Barta's rule for hard-core bosons on a graph of six sites and seven bonds

The bonds ⟨ij⟩ are 1–2, 1–3, 2–3, 3–4, 4–5, 4–6, 5–6. N bosons, at most one to a site, have H = Σ [V nᵢnⱼ + t(bᵢ†bⱼ + bⱼ†bᵢ)]. Does Barta's rule, that E₀ ≥ min Hψ/ψ for positive ψ, apply to the lowest level E₀ of the sector named? Enclose that level.
  (a) N = 3; t = 3; V = −1; odd under the site swap (1 5)(2 6)(3 4) and odd under the site swap (1 6)(2 5)(3 4)
  (b) N = 3; t = 3 on 1–2, 3–4, 5–6 and 2 elsewhere; V = 2 on 3–4, −4 on 1–2, 5–6 and 6 elsewhere; even under the site swap (1 5)(2 6)(3 4) and odd under the site swap (1 6)(2 5)(3 4)
  (c) N = 3; t = 1; V = −1; odd under the site swap (1 5)(2 6)(3 4) and odd under the site swap (1 6)(2 5)(3 4)
  (d) N = 3; t = 2 on 1–2, 3–4, 5–6 and 3 elsewhere; V = −1 on 3–4 and 3 elsewhere; odd under the site swap (1 5)(2 6)(3 4) and odd under the site swap (1 6)(2 5)(3 4)

Bounds are rounded outwards (lower ones down, upper ones up). Percentages come from the rounded numbers as printed.

(a) The amplitudes (with their weights) are ψ₁ on 111000 (2), ψ₂ on 110100 (2), ψ₃ on 110010 (4), ψ₄ on 101100 (4), ψ₅ on 101010 (4), ψ₆ on 101001 (4). The weight w counts the configurations that share an amplitude, up to a sign. H is symmetric for the squared norm Σ wψ², and ⟨H⟩ = Σ wψ(Hψ)/Σ wψ². Now
  (Hψ)₁ = −3ψ₁ + 3ψ₂
  (Hψ)₂ = 3ψ₁ − ψ₂ + 6ψ₃ + 6ψ₄
  (Hψ)₃ = 3ψ₂ + 2ψ₃ + 3ψ₅ + 3ψ₆
  (Hψ)₄ = 3ψ₂ + ψ₄ + 3ψ₅ + 3ψ₆
  (Hψ)₅ = 3ψ₃ + 3ψ₄ − 4ψ₅ + 6ψ₆
  (Hψ)₆ = 3ψ₃ + 3ψ₄ + 6ψ₅ − 4ψ₆
The rule needs every off-diagonal element of H to be negative or zero. Around ψ₅ → ψ₃ → ψ₆ → ψ₅ the elements are 3, 3, 6. An odd number are positive, and changing the signs of amplitudes keeps the elements' product. So they cannot all be made negative, and the rule does not apply.

For an upper bound, ψ = (0, 0, 0, 0, 1, −1) has Hψ = (0, 0, 0, 0, −10, 10) and ⟨H⟩ = (−40 − 40)/(4 + 4) = −10. Yet (1, 3, 1, 2, 1, 1) goes to (6, 18, 17, 17, 11, 11), from which the rule would give the false E₀ ≥ 6.

Making every off-diagonal element negative can only lower E₀, as replacing ψ by |ψ| shows, and then the rule holds. That matrix maps (2, 6, 5, 5, 9, 9) to (−24, −72, −62, −67, −120, −120), so E₀ ≥ −67/5 = −13.4. Completing squares keeps the signs:
  ⟨ψ|H + 10|ψ⟩ = (2/7)(7ψ₁ + 3ψ₂)² + (4/21)(9ψ₂ + 7ψ₃ + 7ψ₄)² + 6(ψ₃ + ψ₄ + 2ψ₅ + 2ψ₆)² + (2/129)(−23ψ₃ + 43ψ₄)² + (1052/43)ψ₃² ≥ 0,
so E₀ ≥ −10. The bounds meet, so E₀ = −10.

(b) The amplitudes (with their weights) are ψ₁ on 110010 (4), ψ₂ on 101100 (4), ψ₃ on 101010 (4), ψ₄ on 101001 (4). Configurations unrelated to these vanish in this sector. Now
  (Hψ)₁ = −7ψ₁ + 2ψ₃ − 2ψ₄
  (Hψ)₂ = 5ψ₂ + 2ψ₃ + 2ψ₄
  (Hψ)₃ = 2ψ₁ + 2ψ₂ + 9ψ₃
  (Hψ)₄ = −2ψ₁ + 2ψ₂ + 3ψ₄
Around ψ₃ → ψ₁ → ψ₄ → ψ₂ → ψ₃ the elements are 2, −2, 2, 2, so again the rule does not apply.

For an upper bound, ψ = (10, 0, −1, 2) has Hψ = (−76, 2, 11, −14) and ⟨H⟩ = (−3040 − 44 − 112)/(400 + 4 + 16) = −799/105 ≤ −7.6095. Yet (1, 1, 3, 1) goes to (−3, 13, 31, 3), from which the rule would give the false E₀ ≥ −3.

With its off-diagonal elements made negative, H maps (12, 1, 2, 3) to (−94, −5, −8, −17), so E₀ ≥ −47/6 ≥ −7.8334. Better,
  ⟨ψ|H + 23/3|ψ⟩ = (8/3)(ψ₁ + 3ψ₃ − 3ψ₄)² + (8/21)(3ψ₂ + 9ψ₃ + 7ψ₄)² + (8/651)(−6ψ₂ + 31ψ₃)² + (4352/93)ψ₂² ≥ 0,
so E₀ ≥ −23/3.

Hence −7.6667 ≤ E₀ ≤ −7.6095, a gap of 1.6% of the trial energy's depth below the best unsymmetrized configuration (at −4). Numerically (uncertified) E₀ ≈ −7.6189, so the lower bound has 84% of the slack.

(c) The amplitudes (with their weights) are ψ₁ on 111000 (2), ψ₂ on 110100 (2), ψ₃ on 110010 (4), ψ₄ on 101100 (4), ψ₅ on 101010 (4), ψ₆ on 101001 (4). Now
  (Hψ)₁ = −3ψ₁ + ψ₂
  (Hψ)₂ = ψ₁ − ψ₂ + 2ψ₃ + 2ψ₄
  (Hψ)₃ = ψ₂ + ψ₅ + ψ₆
  (Hψ)₄ = ψ₂ − ψ₄ + ψ₅ + ψ₆
  (Hψ)₅ = ψ₃ + ψ₄ − 2ψ₅ + 2ψ₆
  (Hψ)₆ = ψ₃ + ψ₄ + 2ψ₅ − 2ψ₆
Around ψ₅ → ψ₃ → ψ₆ → ψ₅ the elements are 1, 1, 2, so again the rule does not apply.

For an upper bound, ψ = (0, 0, 0, 0, 1, −1) has Hψ = (0, 0, 0, 0, −4, 4) and ⟨H⟩ = (−16 − 16)/(4 + 4) = −4. Yet (1, 3, 1, 1, 1, 1) goes to (0, 2, 5, 4, 2, 2), from which the rule would give the false E₀ ≥ 0.

With its off-diagonal elements made negative, H maps (3, 6, 5, 6, 9, 9) to (−15, −31, −24, −30, −47, −47), so E₀ ≥ −47/9 ≥ −5.2223. Better,
  ⟨ψ|H + 4|ψ⟩ = 2(ψ₁ + ψ₂)² + 4(ψ₂ + ψ₃ + ψ₄)² + 2(−ψ₃ + 2ψ₄ + ψ₅ + ψ₆)² + 6(ψ₃ + ψ₅ + ψ₆)² + 4ψ₃² ≥ 0,
so E₀ ≥ −4. The bounds meet, so E₀ = −4.

(d) Now
  (Hψ)₁ = 9ψ₁ + 2ψ₂
  (Hψ)₂ = 2ψ₁ + 3ψ₂ + 6ψ₃ + 6ψ₄
  (Hψ)₃ = 3ψ₂ + 5ψ₃ + 3ψ₅ + 3ψ₆
  (Hψ)₄ = 3ψ₂ + 4ψ₄ + 3ψ₅ + 3ψ₆
  (Hψ)₅ = 3ψ₃ + 3ψ₄ + ψ₅ + 4ψ₆
  (Hψ)₆ = 3ψ₃ + 3ψ₄ + 4ψ₅ + ψ₆
Around ψ₅ → ψ₃ → ψ₆ → ψ₅ the elements are 3, 3, 4, so again the rule does not apply.

For an upper bound, ψ = (−2, 11, −6, −7, 4, 4) has Hψ = (4, −49, 27, 29, −19, −19) and ⟨H⟩ = (−16 − 1078 − 648 − 812 − 304 − 304)/(8 + 242 + 144 + 196 + 64 + 64) = −1581/359 ≤ −4.4038. Yet (1, 3, 3, 2, 2, 2) goes to (15, 41, 36, 29, 25, 25), from which the rule would give the false E₀ ≥ 12.

With its off-diagonal elements made negative, H maps (2, 9, 7, 8, 10, 10) to (0, −67, −52, −55, −75, −75), so E₀ ≥ −15/2 = −7.5. Better,
  ⟨ψ|H + 5|ψ⟩ = (4/7)(7ψ₁ + ψ₂)² + (4/21)(9ψ₂ + 7ψ₃ + 7ψ₄)² + (2/3)(3ψ₃ + 3ψ₄ + 6ψ₅ + 4ψ₆)² + (2/15)(3ψ₃ + 3ψ₄ + 10ψ₆)² + (2/165)(44ψ₃ − 31ψ₄)² + (86/11)ψ₄² ≥ 0,
so E₀ ≥ −5.

Hence −5 ≤ E₀ ≤ −4.4038, a gap of 9.3% of the trial energy's depth below the best unsymmetrized configuration (at 2). Numerically E₀ ≈ −4.4127, so the lower bound has 99% of the slack.